Ground-state bootstrap of a loop of four Josephson junctions

Superconducting islands 1, 2 and 3 and the ground, 0, are joined by the junctions 1–0, 1–3, 2–0 and 2–3 (flux phase π/2). A junction of the default area, 1, has capacitance C and Josephson energy 6, in units of e²/2C. H = 4nᵀc⁻¹n + V, where c is the capacitance matrix in units of C, nⱼ = −i ∂/∂φⱼ counts Cooper pairs, with no cut-off, and
  V = −6 cos φ₁ − 6 cos φ₂ − 6 cos(φ₁ − φ₃) + 6 sin(φ₂ − φ₃).
Bound the ground energy E₀ on both sides.

Bounds, including derived ones, are rounded outwards (lower ones down, upper ones up). Gaps and growth factors come from the printed numbers.

Here c = [2, 0, −1; 0, 2, −1; −1, −1, 2], so the charging energy is 3n₁² + 2n₁n₂ + 4n₁n₃ + 3n₂² + 4n₂n₃ + 4n₃². For an angle θ, write i[H, θ] = 2κm with [θ, m] = i, and V′ = i[m, V]. The stationarity of m sin tθ is the recursion 2κt⟨m cos tθ m⟩ = ⟨V′ sin tθ⟩ − ½κt³⟨cos tθ⟩. For instance, at t = 1:
  θ = φ₁: κ = 3, m = (3n₁ + n₂ + 2n₃)/3, V′ = 6 sin φ₁ + 2 sin φ₂ + 2 sin(φ₁ − φ₃) − 2 cos(φ₂ − φ₃)
    ⟨m cos θ m⟩ = (6 − 3⟨cos φ₁⟩ + 2⟨cos φ₃⟩ − 6⟨cos 2φ₁⟩ − 2⟨cos(φ₁ + φ₂)⟩ + 2⟨cos(φ₁ − φ₂)⟩ − 2⟨cos(2φ₁ − φ₃)⟩ − 2⟨sin(φ₁ + φ₂ − φ₃)⟩ − 2⟨sin(φ₁ − φ₂ + φ₃)⟩)/12
  θ = φ₁ − φ₃: κ = 3, m = (n₁ − n₂ − 2n₃)/3, V′ = 2 sin φ₁ − 2 sin φ₂ + 6 sin(φ₁ − φ₃) + 2 cos(φ₂ − φ₃)
    ⟨m cos θ m⟩ = (6 + 2⟨cos φ₃⟩ − 3⟨cos(φ₁ − φ₃)⟩ + 2⟨sin(φ₁ − φ₂)⟩ − 2⟨cos(2φ₁ − φ₃)⟩ + 2⟨cos(φ₁ + φ₂ − φ₃)⟩ − 2⟨cos(φ₁ − φ₂ − φ₃)⟩ − 6⟨cos(2φ₁ − 2φ₃)⟩ + 2⟨sin(φ₁ + φ₂ − 2φ₃)⟩)/12

For a real periodic F, H is the local energy ε = (H exp F)/exp F plus a positive form in the operators ∂ⱼ − ∂ⱼF. Take
  F = 0.8 cos φ₁ + 0.8 cos φ₂ + 0.8 cos(φ₁ − φ₃) − 0.8 sin(φ₂ − φ₃)
  ∂₁F = −0.8 sin φ₁ − 0.8 sin(φ₁ − φ₃)
  ∂₂F = −0.8 sin φ₂ − 0.8 cos(φ₂ − φ₃)
  ∂₃F = 0.8 sin(φ₁ − φ₃) + 0.8 cos(φ₂ − φ₃)
  ε = −3.84 − 3.6 cos φ₁ − 3.6 cos φ₂ − 0.64 cos φ₃ − 0.64 sin φ₃ + 0.96 cos 2φ₁ + 0.64 cos(φ₁ + φ₂) − 3.6 cos(φ₁ − φ₃) − 0.64 cos(φ₁ − φ₂) − 0.64 sin(φ₁ − φ₂) + 0.96 cos 2φ₂ + 3.6 sin(φ₂ − φ₃) + 0.64 cos(2φ₁ − φ₃) − 0.64 cos(φ₁ + φ₂ − φ₃) + 0.64 sin(φ₁ + φ₂ − φ₃) + 0.64 sin(φ₁ − φ₂ + φ₃) + 0.64 cos(φ₁ − φ₂ − φ₃) − 0.64 sin(2φ₂ − φ₃) + 0.96 cos(2φ₁ − 2φ₃) − 0.64 sin(φ₁ + φ₂ − 2φ₃) − 0.96 cos(2φ₂ − 2φ₃)
A sum of squares proves ε ≥ −14.1, so E₀ ≥ −14.1.

At level L, an operator O combines products of up to L of V's exponentials, and of up to L − 1 with one nⱼ. Every state has ⟨O†O⟩ ≥ 0, and the ground state is stationary and has ⟨O†[H, O]⟩ ≥ 0 too. The least and greatest ⟨H⟩ that they allow bound E₀, by exactly checked semidefinite duals. The gap is from the lower bound to the best trial energy, relative to the zero-point energy, E₀ − min V ≈ 9.37.

L | operators | lower, from ⟨O†O⟩ alone | lower | upper | gap | seconds
1 | 12 | −13.81 | −13.60 | none | 0.085 | 0.09
2 | 62 | −12.856 | −12.820 | −5.65 | 0.0020 | 30

Trial states give E₀ ≤ −10.47 (a product state) and E₀ ≤ −12.801 (all |nⱼ| ≤ 9). With constraints left out at level 2:

restriction | lower | distance from the best trial energy grows by
only multiples of one term's angle | −12.834 | ×1.7
no new operator uses φ₁ | −12.852 | ×2.7
no new operator uses φ₁ − φ₃ | −12.852 | ×2.7

The constraints bound other means too. The last two columns are uncertified.

mean of | certified at level 2, with ⟨H⟩ ≤ the trial energy | an optimum of ⟨O†O⟩ ≥ 0 at level 1 | product state
cos φ₁ | [0.7092, 0.7176] | 0.72 | 0.76
cos(φ₁ − φ₃) | [0.7092, 0.7176] | 0.72 | 0.55
cos φ₂ | [0.7092, 0.7176] | 0.72 | 0.76
sin(φ₂ − φ₃) | [−0.7176, −0.7092] | −0.72 | −0.55

With a flux phase of 0 on junction 2–3 instead, level 2 and a trial state put E₀ in [−14.220, −14.204], lower by at least 1.38. With a flux phase of π on junction 2–3 instead, level 2 and a trial state put E₀ in [−9.316, −9.278], higher by at least 3.48. The harmonic approximation min V + ½Σω, with min V ≈ −22.173 and ω ≈ 6.66, 6.66, 6.66, gives −12.183, which is provably too high.